Seven quantum particles joined as a network of 9 bonds: bounds from springs

Seven distinguishable particles of mass 1 move in the two-dimensional continuum at zero total momentum. They are bonded along 12, 14, 15, 16, 23, 34, 36, 45, 57, and H = Σpᵢ²/2mᵢ + Σ_bonds v(r), with ħ = 1. Bound the ground-state energy E for v = −1/√r and v = r³.

Bounds are rounded outwards (lower ones down, upper ones up), and the constants in their formulas in the safe direction. Percentages come from the printed numbers.

If the kinetic energy is at least Σap², with each p conjugate to its bond, then E is at least the sum of the lowest levels e(a) of ap² + v. The naive split divides each particle's 1/2m equally among its bonds. Any springs kr²/2 on the bonds give a split that wastes nothing: if their ground state has ⟨r²⟩ = D on a bond, then a = kD²/2 and p = Σₗ⟨rₗ·r⟩pₗ/⟨r²⟩ (optimized Hall–Post). In the tables D, a and e are rounded down in turn, and sums count each bond of a row. For k = 1 the normal modes' z = ω² solve (z − 2)(z⁵ − 16z⁴ + 95z³ − 256z² + 301z − 112) = 0, and are 0.667, 2, 2.15, 3.13, 4.47, 5.58, so Σω = ΣD ≈ 9.94.
bonds | naive a | D | a
12, 16 | 1/8 + 1/4 = 3/8 | 1.101163 | 0.606279
14 | 1/8 + 1/6 = 7/24 | 0.983031 | 0.483174
15 | 1/8 + 1/6 = 7/24 | 1.038671 | 0.539418
23, 36 | 1/4 + 1/6 = 5/12 | 1.126637 | 0.634655
34 | 1/6 + 1/6 = 1/3 | 1.076445 | 0.579366
45 | 1/6 + 1/6 = 1/3 | 1.065265 | 0.567394
57 | 1/6 + 1/2 = 2/3 | 1.324500 | 0.877150

For v = −1/√r, scaling gives e(a) ≥ −0.645655/a^(1/3). The best springs obey k ∝ 1/D^(5/4), solved by iteration (0.06 s) and rounded.
bond | naive e | e at k = 1 | tuned k | D | a | e
12 (×2) | −0.8954 | −0.76286 | 0.79 | 1.2325 | 0.6000 | −0.76551
14 | −0.9736 | −0.82281 | 1 | 1.0245 | 0.5248 | −0.80046
15 | −0.9736 | −0.79316 | 0.9 | 1.1118 | 0.5562 | −0.78510
23 (×2) | −0.8645 | −0.75132 | 0.76 | 1.2785 | 0.6211 | −0.75674
34 | −0.9312 | −0.77450 | 0.84 | 1.1746 | 0.5794 | −0.77448
45 | −0.9312 | −0.77991 | 0.87 | 1.1431 | 0.5684 | −0.77944
57 | −0.7391 | −0.67450 | 0.46 | 1.9077 | 0.8370 | −0.68511
Summing over bonds gives E ≥ −8.0685 (naive), −6.87324 (k = 1) and −6.86909 (tuned k). Parabolas α + 0.146 kr²/2 that touch v lie above it, so envelope theory gives Σα + Σω ≤ −8.3792 + 8.7749 × √0.146, and E ≤ −5.0263. A Gaussian with variances sD has ⟨H⟩ ≤ 2.1938/s − 8.7848/s^(1/4), so E ≤ −6.5910 at s = 0.998. Write it as exp(−ρ²/4s). Any function of this hyperradius ρ sees at most −0.73127∇² − 15.912/√ρ in 12 dimensions, the operator that reproduces those terms, so E ≤ −6.6446.
Thus −6.86909 ≤ E ≤ −6.6446. Relative to the best upper bound, the three splits fall short by 21%, 3.4% and 3.4%, and the envelope misses by 24%. Tuning the springs closes 2% of the gap left at k = 1.

For v = r³, scaling gives e(a) ≥ 2.18746 a^(3/5). The best springs obey k ∝ √D, solved by iteration (0.05 s) and rounded.
bond | naive e | e at k = 1 | tuned k | D | a | e
12 (×2) | 1.214 | 1.62010 | 0.93 | 1.142790 | 0.607275 | 1.62170
14 | 1.044 | 1.41384 | 0.88 | 1.035598 | 0.471883 | 1.39392
15 | 1.044 | 1.51041 | 0.91 | 1.086424 | 0.537044 | 1.50641
23 (×2) | 1.293 | 1.66518 | 0.94 | 1.164919 | 0.637807 | 1.67014
34 | 1.131 | 1.57656 | 0.92 | 1.122608 | 0.579714 | 1.57713
45 | 1.131 | 1.55693 | 0.92 | 1.112696 | 0.569522 | 1.56043
57 | 1.715 | 2.02201 | 1 | 1.328378 | 0.882294 | 2.02912
Summing over bonds gives E ≥ 11.079 (naive), 14.65031 (k = 1) and 14.65069 (tuned k). Parabolas α + 2.69 kr²/2 that touch v lie below it, so envelope theory gives Σα + Σω ≥ −2.618 + 9.600 × √2.69, and E ≥ 13.127. A Gaussian with variances sD has ⟨H⟩ ≤ 2.4002/s + 41.504 s^(3/2), so E ≤ 14.712 at s = 0.272. Functions of its hyperradius see at most −0.80007∇² + 0.94101 ρ³ in 12 dimensions, so E ≤ 14.695.
Thus 14.65069 ≤ E ≤ 14.695. Relative to the best upper bound, the three splits fall short by 25%, 0.30% and 0.30%, and the envelope misses by 11%. Tuning the springs closes under 1% of the gap left at k = 1.